Closed-walk bounds for the Γ-matrix Kitaev model on the bond-decorated dice lattice, K = (2, 1)

Eight-level systems, each with seven anticommuting Hermitian matrices Γ that square to 1, sit on the infinite dice lattice with an extra site on every bond. Its 2D cell has nine sites (A, B1, B2, C1 to C6), and C1(1,0) is C1 shifted by (1,0) cells. Each cell's twelve bonds form two symmetry classes:
class 1, K₁ = 2: B1–C1, B1–C2, B1–C3, B2–C4, B2–C5, B2–C6 (making three-arm stars)
class 2, K₂ = 1: A–C1(1,0), A–C2, A–C3(0,1), A–C4, A–C5(1,−1), A–C6(1,0) (making six-arm stars)
A site uses a different Γ for each of its bonds in H = Σ K ΓᵢΓⱼ. Bound the ground-state energy per site, e, without assuming a flux sector.

Bounds are rounded outwards (lower ones down, upper ones up), and any percentage after “over” down. Gaps come from the printed bounds.

Kitaev's mapping turns H into free Majorana fermions with conserved bond signs uᵢⱼ = −uⱼᵢ = ±1. For the best signs, e = −⟨|ε|⟩/2, averaged over the eigenvalues ε of Mᵢⱼ = iKuᵢⱼ. Row sums show |ε| ≤ 6. The moments μₙ = ⟨εⁿ⟩ count closed walks, and odd loops cancel against their reverses. Let w₁, w₂, w₃ be the mean product of iu around these loops, from −1 (π flux) to 1:
w₁: A–C1(1,0)–B1(1,0)–C2(1,0)–A(1,0)–C4(1,0)–B2(1,0)–C6(1,0), three octagons a cell
w₂: A–C1(1,0)–B1(1,0)–C2(1,0)–A(1,0)–C4(1,0)–B2(1,0)–C5(1,0)–A(0,1)–C2(0,1)–B1(0,1)–C3(0,1), six dodecagons a cell
w₃: A–C1(1,0)–B1(1,0)–C2(1,0)–A(1,0)–C3(1,1)–B1(1,1)–C1(1,1)–A(0,1)–C2(0,1)–B1(0,1)–C3(0,1), two dodecagons a cell
With ΣK² = 6 at A, 12 at B1 and 5 at C1,
  μ₂ = 20/3
  μ₄ = 248/3
  μ₆ = 1104
  μ₈ = 45664/3 + (256/3)w₁
  μ₁₀ = 214080 + 3840w₁
  μ₁₂ = 9179008/3 + 113152w₁ + 1024w₂ + (1024/3)w₃

Per cell, M maps the amplitudes of six C sites onto only three A and B sites, so 1/3 of the modes are zero in every sector. Leaving those out makes μ₀ = 2/3. Cauchy–Schwarz gives e ≥ −√(μ₀μ₂)/2 ≥ −1.0541. An even polynomial that touches t = |ε| from above at 2 and 4 uses more:
  2816 + 1200t² − 48t⁴ + t⁶ − 3456t = (t − 2)²(t − 4)²(44 + 12t + t²) ≥ 0.
Averaging gives 3456⟨|ε|⟩ ≤ 21040/3 for any flux. So e ≥ −1315/1296 > −1.0147.

For a trial sector, take u = 1 along each bond as listed, but −1 on B1–C3, A–C4 and B1(0,1)–C2(0,1), repeated by (1,0) and (1,−2). Then w₁ = −1, w₂ = 1 and w₃ = −1, and this sector has μ₄ = 248/3 and μ₆ = 1104. Hölder's inequality gives e ≤ −√(μ₂³/μ₄)/2 ≤ −0.9466, and polynomials under |ε| of degree at most 8, 12, 16, 20 and 60 give −1.0027, −1.0120, −1.0120, −1.0120 and −1.0120. An uncertified band sum is −1.0120.

Any even polynomial above |ε| on [0, 6] bounds e from below once every loop is given its worst flux. A linear program picks one of each degree, and Sturm's theorem checks it. The last two columns describe the uncertified optimum, and unlike the others use that two loops' signs can fix a third's.
degree | loop types | e ≥ | relative gap to −1.0120 | touches at t | w₁, w₂, w₃
2 | 0 | −1.0541 | 4.2% | 3.2 | –
4 | 0 | −1.0385 | 2.6% | 3.0, 6.0 | –
6 | 0 | −1.0130 | 0.099% | 1.9, 3.7 | –
8 | 1 | −1.0126 | 0.059% | 1.9, 3.7, 6.0 | −1
10 | 1 | −1.0121 | 0.0099% | 1.8, 3.5, 3.8 | −1
12 | 3 | −1.0121 | 0.0099% | 1.8, 3.5, 3.8 | −1, 1, −1
14 | 3 | −1.0121 | 0.0099% | 1.8, 3.5, 3.8 | −1, 1, −1
16 | 9 | −1.0121 | 0.0099% | 1.8, 3.5, 3.8 | −1, 1, −1
18 | 9 | −1.0121 | 0.0099% | 1.8, 3.5, 3.8 | −1, 1.00, −1.00
20 | 28 | −1.0121 | 0.0099% | 1.0, 1.8, 3.5, 3.8 | −1, 1, −1.00

The best lower bound is the table's entry for degree 10, from a separate polynomial that isn't printed. So −1.0121 ≤ e ≤ −1.0120. At degree 20, and using that two loops' signs can fix a third's, w₁ ≥ −0.87 would force e ≥ −1.0119, so over 93% of those octagons have π flux; and w₂ ≤ 0.74 would force e ≥ −1.0119, so over 87% of those dodecagons have zero flux; and w₃ ≥ −0.65 would force e ≥ −1.0119, so over 82% of those dodecagons have π flux.